A moment bootstrap for the t–J–V model on the zigzag ladder at n = 1/2

Spin-½ electrons move on an infinite one-dimensional lattice, and the operators c are projected so that no site is doubly occupied. The bonds are of two types:
  α (first neighbours): j–(j+1), with t = −1
  β (second neighbours): j–(j+2), with t = 1
Each site has four bonds.

  H = Σ_bonds [−t T_ij + V n_i n_j + J(S_i·S_j − (1/4) n_i n_j)],

with T_ij = Σ_σ (c†_iσ c_jσ + h.c.), n_i = n_i↑ + n_i↓ and S_i the spin at i. Here V = 0.5 and J = 0.5. There are n = 1/2 electrons per site, and e is the ground-state energy per site. Which families of operators raise the lower bound on e most?

Bounds on e are rounded outwards (lower ones down, upper ones up), and a tiny safety margin can shift even round values. Gaps and percentages come from the rounded bounds.

For any operators O_a, the matrix ⟨O_a† O_b⟩ is positive semidefinite. The expectation values (moments) of a ground state averaged over the symmetries of H obey this. So the least energy of all symmetric moments that do, and that have the given density, is a lower bound, which a sum of squares certifies. The equation of motion
  [c_2↑, H] = −[c_0↑ + c_4↑] + [c_1↑ + c_3↑] + 0.375 [n_0 + n_1 + n_3 + n_4] c_2↑ + 0.25([S_0 + S_1 + S_3 + S_4]·σ c_2)↑ + 0.5 n_2 [c_0↑ + c_4↑] − (S_2·σ [c_0 + c_4])↑ − 0.5 n_2 [c_1↑ + c_3↑] + (S_2·σ [c_1 + c_3])↑
suggests which O to try, with σ the Pauli matrices.

Positive density matrices on single bonds, kept throughout, give e ≥ −2.0001. At that optimum the amplitudes g = ⟨c†_i↑ c_j↑⟩ around a site have Σg² = 4 × 0.250² ≈ 0.250, above Pauli's limit ⟨n↑⟩(1 − ⟨n↑⟩) = 0.250 × 0.750 ≈ 0.188. Operators are taken from windows: those of radius 0 to 4, counted in bonds, around the site 0 hold 1, 5, 9, 13 and 17 sites. Taking as O every c_i and c†_i in the largest window gives −1.2533. That optimum has Σg² = 2 × 0.208² + 2 × 0.106² ≈ 0.109. The site is empty, spin up or spin down with probabilities 0.500, 0.250 and 0.250, and Cauchy–Schwarz limits Σg² to 0.500 × 0.250 ≈ 0.125. With windows of radius 0, 1, 2, 3 and 4 this bound is −2.0001, −1.3661, −1.2932, −1.2621 and −1.2533.

Upper bounds come from trial states. Uncorrelated sites, filled at random, have energy 0.1875. A Fermi sea with one fixed spin direction on each site (a net spin of 0.25 per site) gives e ≤ −0.5871. Matrix-product states of bond dimension 16, 40 and 100 give e ≤ −0.9457, −0.9546 and −0.9563. A gap is the distance from a lower bound to −0.9563, relative to the energy 0.1875 + 0.9563 = 1.1438 gained over the uncorrelated sites.

Each round now tries every remaining family and keeps the best. One-site operators fill the window of radius 3, and the others that of radius 2, which has 15 bonds. Here a pair i, j is a bond; a triple i, j, k is any three connected sites; l is two bonds from i; ñ_i = n_i − 2/3. Adjoints and all spin components are included. The 5-site ρ is the density matrix of the sites 0 1 2 3 4. A ground state also has ⟨[H, O]⟩ = 0, which is tried for number-conserving O of low degree whose equation needs no new moments. Trials above a size limit were skipped. Each entry is the rise of the rounded lower bound, in percent of the distance 0.2970 from −1.2533 to the upper bound, and 0 stands for anything under 0.05.
family | new moments at first | round 1 | round 2 | round 3
{n_i, S_i, c†_i c_j} | 122 | 50.0 | 3.8 | 0.5
c_i c_j | 40 | 4.5 | 1.8 | 0
ñ_i c_j | 97 | 40.2 | 7.3 | not tried
S_i c_j | 153 | 56.3 | 10.9 | not tried
S_i S_j | 51 | 0 | 0 | 0
ñ_i ñ_j | 20 | 0 | 0 | 0
c†_i c_j c_k | 1308 | 38.8 | 14.0 | kept
c_i c_j c_k | 321 | 1.2 | 3.3 | 1.1
c†_i c_l | 48 | 0 | 0 | 0
S_i c_l | 114 | 1.4 | 2.7 | not tried
S_i S_l | 38 | 0 | 0 | 0
5-site ρ | 281 | 71.8 | kept | kept
⟨[H, O]⟩ = 0 | 0 | no equations | 0 | 0
Once 5-site ρ is in, the gain from c_i c_j c_k grows from 1.2% to 3.3%. Most of what {n_i, S_i, c†_i c_j} offered in round 1 is also supplied by 5-site ρ. Most of what S_i c_j offered in round 1 is also supplied by 5-site ρ.

In the ladder each row adds to those above it. The last columns are some uncertified means at one optimum. Sums and limits use their unrounded values.
added | moments | largest matrix | seconds for this solve alone | lower bound | gap | T_ij on α | n_i n_j on α | T_ij on β | S_i·S_j on β | n_i n_j on β | Σg² | its Cauchy–Schwarz limit
bonds only | 7 | 2 | <0.1 | −2.0001 | 91% | −1.000 | 0.000 | 1.000 | 0.000 | 0.000 | 0.250 | 0.125
c_i | 21 | 17 | <0.1 | −1.2533 | 26% | −0.831 | 0.058 | 0.422 | −0.141 | 0.188 | 0.109 | 0.125
5-site ρ | 302 | 30 | 0.4 | −1.0401 | 7.3% | −0.582 | 0.187 | 0.517 | −0.048 | 0.187 | 0.076 | 0.125
c†_i c_j c_k | 1480 | 161 | 11 | −0.9985 | 3.7% | −0.572 | 0.189 | 0.486 | −0.053 | 0.190 | 0.070 | 0.125
c_i c_j c_k | 1559 | 161 | 8 | −0.9952 | 3.4% | −0.573 | 0.190 | 0.483 | −0.052 | 0.192 | 0.070 | 0.125

From the bound −0.9952 after round 3, leaving out c†_i c_j c_k costs 0.0351; c_i costs 0.0347; 5-site ρ costs 0.0048; c_i c_j c_k costs 0.0033.

The gap 0.0389 of the best bound splits among the terms of H by the difference of their uncertified means:
term | coefficient per site | mean in the bound | in the best trial state | part of the gap
T_ij on α bonds | 1 | −0.5728 | −0.5663 | 0.007
S_i·S_j on α bonds | 0.5 | −0.1129 | −0.1149 | −0.001
n_i n_j on α bonds | 0.375 | 0.1904 | 0.1961 | 0.002
T_ij on β bonds | −1 | 0.4833 | 0.4592 | 0.024
S_i·S_j on β bonds | 0.5 | −0.0518 | −0.0455 | 0.003
n_i n_j on β bonds | 0.375 | 0.1918 | 0.2021 | 0.004

Result: −0.9952 ≤ e ≤ −0.9563, a gap of 3.4%. The best mean-field energy found, −0.5871, is too high by 0.3692 to 0.4081.